Quantum energy of scalar vibrations on the Cairo pentagonal lattice at T = 1/4

The infinite Cairo pentagonal lattice has sites A to F in each cell (r₁,r₂). The bonds are A–B, A–C, A–E(0,−1), B–C(1,0), B–D, B–F(0,−1), C–E, D–E, D–F, E–F(−1,0) and their translates, where a bare letter means cell 0. Each site has one displacement u, with mass 1 on A, C, D, F and 4 on B, E. Bonds have energy ½κ(u − u′)², with κ = 1 on every bond. With ħ and Boltzmann's constant 1, bound W, the excess of the quantum over the classical mean energy per mode.

Bounds are rounded outwards (lower ones down, upper ones up), and the gaps between them come from the printed numbers.

W is the mean of g = T(y coth y − 1), y = 2√x, over the eigenvalues x = ω² of D, the matrix of force constants with each row divided by the mass of its site. As a sum of 2Tx/(x + ν²) over Matsubara frequencies ν, g(x) has derivatives of alternating sign. The absolute entries of D map the site weights (2, 1, 2, 2, 1, 2) to (10, 3, 10, 10, 3, 10), at most 5 times as much, so x ≤ 5.

Each of the four sites A, C, D and F has two springs to mass 4 and one spring to mass 1, so Dᵢᵢ = 3 and (D²)ᵢᵢ = 3² + 2×1/4 + 1 = 21/2.
Each of the two sites B and E has four springs to mass 1, so Dᵢᵢ = 1 and (D²)ᵢᵢ = 1² + 4×1/4 = 2.

For k = 0, 1, …, the moments mₖ = ⟨xᵏ⟩ begin 1, 7/3, 23/3, 85/3, 221/2, 5323/12, 10861/6, 59661/8. The means of (5 − x)xᵏ begin 8/3, 4, 10, 187/6, 1307/12, 1631/4.

A Gauss, Radau or Lobatto rule replaces the spectrum by a few weighted nodes with the same moments up to order K, fixing none, one or both ends of x's range as nodes. The others are the roots of a polynomial that is orthogonal under the weight which vanishes at those ends. The rule integrates a Hermite interpolant of g, whose remainder has one sign, so rules with a node at 0 give lower bounds and the others upper bounds.
K = 1: Lobatto gives (8/15) g(0) + (7/15) g(5), so W ≥ 0.405.
   Gauss gives g(7/3), so W ≤ 0.518.
K = 2: Radau gives (20/69) g(0) + (49/69) g(23/7), so W ≥ 0.467.
   Radau gives (16/21) g(3/2) + (5/21) g(5) ≈ 0.283 + 0.207, so W ≤ 0.490.
K = 3: Lobatto gives (16/75) g(0) + (16/25) g(5/2) + (11/75) g(5) ≈ 0 + 0.34778 + 0.12735, so W ≥ 0.4751.
   Gauss, from the roots of 10x² − 47x + 33, gives 0.5056 g((47 − √889)/20) + 0.49441 g((47 + √889)/20) ≈ 0.1197 + 0.3613, so W ≤ 0.4810.
K = 4: Radau, from the roots of 132x² − 731x + 799, gives (316/2397) g(0) + 0.46186 g(1.4985) + 0.40631 g(4.0394) ≈ 0 + 0.17148 + 0.30699, so W ≥ 0.4784.
   Radau, from the roots of 48x² − 194x + 111, gives 0.43042 g((97 − √4081)/48) + 0.49236 g((97 + √4081)/48) + (79/1023) g(5) ≈ 0.0845 + 0.3282 + 0.0671, so W ≤ 0.4798.
K = 5: Lobatto, from the roots of 888x² − 4464x + 4241, gives 0.1100 g(0) + 0.426395 g(1.27180) + 0.423205 g(3.75523) + 0.0403624 g(5) ≈ 0 + 0.139175 + 0.304604 + 0.035048, so W ≥ 0.47882.
   Gauss, from the roots of 632x³ − 4256x² + 7379x − 2495, gives 0.29778 g(0.44461) + 0.35478 g(2.1396) + 0.34744 g(4.1500) ≈ 0.03965 + 0.17228 + 0.26724, so W ≤ 0.47917.
K = 6: Radau, from the roots of 1996x³ − 14266x² + 27871x − 12871, gives 0.05112 g(0) + 0.293858 g(0.670097) + 0.319407 g(2.30830) + 0.3356124 g(4.168893) ≈ 0 + 0.056271 + 0.163903 + 0.258916, so W ≥ 0.479090.
   Radau, from the roots of 400x³ − 2608x² + 4324x − 1381, gives 0.282552 g(0.418015) + 0.350099 g(2.02665) + 0.3580215 g(4.075334) + (47/5039) g(5) ≈ 0.035581 + 0.163359 + 0.272097 + 0.008099, so W ≤ 0.479136.

Gaps are relative to the last row's midpoint, W ≈ 0.479, and K = 9 is skipped.
K | W ≥ | W ≤ | gap/W
6 | 0.479090 | 0.479136 | 0.0096%
7 | 0.479099 | 0.479110 | 0.0023%
8 | 0.4791037 | 0.4791064 | 0.00056%
10 | 0.47910479 | 0.47910497 | 3.8×10⁻⁵%
These rules and 20 exact moments took 0.1 s. The Wigner–Kirkwood series begins 7/9 − 92/135 + 544/567 − 7072/4725 ≈ −0.4410, with growing terms from the second on. At K = 8, knowing only x ≤ 10 gives W ≤ 0.4791077, and having no ceiling W ≤ 0.4791094, which multiply the gap by 1.5 and 2.1.

The derivatives of √x and ln x alternate too, so the K = 10 rules put the zero-point energy per mode at 0.7086 ≤ ⟨ω⟩/2 ≤ 0.7110. For the classical free energy T⟨ln(ω/T)⟩ they give only the upper bound 0.4084, since the lower rule has a node at ω = 0.